A lower bound from overlapping impurity models for dibenz[a,j]anthracene in the Hubbard model

The molecule is C₂₂H₁₄, with the SMILES c1ccc2c(c1)ccc1cc3ccc4ccccc4c3cc12. Its 22 carbons, numbered in that order, have one π orbital each, and the 26 bonds are 1–2–3–4–5–6, 7–8–…–22, 1–6, 4–22, 5–7, 9–22, 11–20 and 14–19. The Hamiltonian is H = −t Σ hᵢⱼ + U Σ nᵢ↑nᵢ↓, where hᵢⱼ = Σσ (c†ᵢσ cⱼσ + h.c.) hops along a bond. Here t = 1 and U = 2, so energies are in units of t.

We bound E₀, the lowest energy of this finite lattice model with 22 π electrons, by writing H as small impurity models plus free electrons.

Bounds are rounded outwards (lower ones down, upper ones up). Gaps and their percentages come from the printed numbers.

The Hückel levels are ±2.522, ±2.303, ±1.940, ±1.618, ±1.512, ±1.303, ±1.258, ±1, ±0.874, ±0.618 and ±0.492, so 22 free electrons close a shell below a gap of 0.984. The best determinant found gives −19.879 and a matrix-product state of bond dimension 320 gives E₀ ≤ −21.283. The difference, 1.404, serves as the correlation energy.

Let P be the spin-summed density matrix of free electrons at a temperature τ. For τ = 0.5, the best of seven tried for single atoms, the chemical potential is 0.00 and the occupations, each rounded from its full value, are 1.99, 1.98, 1.96, 1.92, 1.91, 1.86, 1.85, 1.76, 1.70, 1.55, 1.46, 0.54, 0.45, 0.30, 0.24, 0.15, 0.14, 0.09, 0.08, 0.04, 0.02 and 0.01. In P, atom i is tied to just one other orbital, its bath fᵢ ∝ Σ Pᵢⱼcⱼ over j ≠ i. Since 2n↑n↓ = (n − 1)² + (n − 1), we take from H, for each atom, the two-orbital piece (nᵢ − 1)² − vΣσ(c†ᵢσfᵢσ + h.c.), with fᵢ normalized. What remains has no interaction, and the lowest energies of all the parts add up to a lower bound, although the fᵢ overlap. A piece's lowest energy is 0.5 − √(0.25 + 4v²). Below, fᵢ is row i of 100P, rounded and without its smallest entries, for the first of the equivalent atoms; v is tuned; and the slack is the piece's mean in the symmetry-averaged trial state less its bound.

atoms | fᵢ ∝ | v | energy ≥ | slack
1, 16 | 59c₆ + 57c₂ − 15c₄ − 7c₇ + 4c₉ + 3c₂₁ | 0.48 | −0.5825 | 0.050
2, 17 | 58c₃ + 57c₁ − 15c₅ − 6c₂₂ + 5c₈ | 0.48 | −0.5825 | 0.052
3, 18 | 58c₂ + 52c₄ − 17c₆ − 8c₂₁ − 5c₉ − 3c₇ | 0.48 | −0.5825 | 0.054
4, 19 | 52c₃ + 47c₅ + 45c₂₂ − 15c₁ − 13c₈ − 6c₂₀ − 3c₁₀ | 0.53 | −0.6721 | 0.064
5, 14 | 51c₆ + 50c₇ + 47c₄ − 15c₂ − 12c₉ − 5c₂₁ + 3c₁₁ | 0.59 | −0.7816 | 0.059
6, 15 | 59c₁ + 51c₅ − 17c₃ − 8c₈ − 3c₂₂ | 0.44 | −0.5122 | 0.060
7, 13 | 60c₈ + 50c₅ − 13c₂₂ − 8c₁₀ − 7c₁ + 4c₂₀ − 3c₃ | 0.41 | −0.4605 | 0.065
8, 12 | 60c₇ + 50c₉ − 13c₄ − 8c₆ − 6c₁₁ + 5c₂ − 4c₂₁ | 0.44 | −0.5122 | 0.061
9, 11 | 52c₁₀ + 50c₈ + 46c₂₂ − 12c₅ − 12c₂₀ − 6c₁₂ − 5c₃ + 4c₁ + 3c₁₄ | 0.61 | −0.8185 | 0.060
10 | 52c₉ + 52c₁₁ − 15c₂₁ − 8c₇ − 8c₁₃ − 3c₄ − 3c₁₉ | 0.36 | −0.3766 | 0.087
20, 22 | 53c₂₁ + 46c₁₁ + 45c₁₉ − 13c₁₃ − 12c₉ − 6c₄ − 6c₁₇ + 4c₇ − 3c₁₅ | 0.5 | −0.6181 | 0.069
21 | 53c₂₀ + 53c₂₂ − 15c₁₀ − 8c₃ − 8c₁₈ − 5c₅ − 5c₁₄ − 4c₈ − 4c₁₂ + 3c₁ + 3c₁₆ | 0.41 | −0.4605 | 0.072

The 22 pieces add up to at least −13.0825. H's one-body matrix less theirs has eigenvalues e = ±1.3510, ±1.1089, ±0.7865, ±0.5407, ±0.4997, ±0.2909, ±0.2667, ±0.0789, ±0.0669, ±0.0021 and ±0.0010, and the remainder is Σ e(n − 1) over those orbitals. With 22 electrons Σ e(n − 1) is at least −9.987, so E₀ ≥ −9.987 − 13.0825 = −23.0695. The 22 pieces' slacks add up to 1.347, which is 75% of the 1.7865 between this and the upper bound. The pieces take so much hopping that the gap at the Fermi level shrinks from 0.984 to almost nothing in the remainder.

With P unrounded, τ sets how far the baths reach. A piece can also be a bond with its baths (orthogonalized to it and each other), any one-body terms and tuned shares of U. Each bound is found and verified in about 0.5 s for atoms and 2.9 s for bonds, and gaps are shares of the correlation energy.

τ | neighbours' share of Σ Pᵢⱼ², i ≠ j | E₀ ≥ from 22 atoms | gap | E₀ ≥ from 26 bonds | gap
0.1 | 85% | −23.932 | 189% | −22.456 | 84%
0.2 | 87% | −23.668 | 170% | −22.275 | 71%
0.3 | 90% | −23.342 | 147% | −22.108 | 59%
0.5 | 95% | −23.049 | 126% | −21.995 | 51%
0.7 | 97% | −23.107 | 130% | −21.963 | 48%
1 | 99% | −23.381 | 149% | −22.047 | 54%
2 | 99.9% | −23.959 | 191% | −22.295 | 72%

Without baths, the bounds and gaps are −30.880 (684%) for atoms, −28.223 (494%) for bonds, −25.096 (272%) for triples and −23.028 (124%) for connected sets of four. At best, −21.963 ≤ E₀ ≤ −21.283. At other U, the best of those temperatures give:

U | best determinant | E₀ ≤ | τ | E₀ ≥ from atoms | gap | τ | E₀ ≥ from bonds | gap
0.5 | −28.129 | −28.216 | 0.2 | −28.413 | 226% | 0.1 | −28.284 | 78%
1 | −25.379 | −25.727 | 0.3 | −26.379 | 187% | 0.2 | −25.975 | 71%
4 | −11.972 | −14.597 | 1 | −18.015 | 130% | 1 | −15.829 | 47%
8 | −6.357 | −8.185 | 2 | −11.717 | 193% | 2 | −9.343 | 63%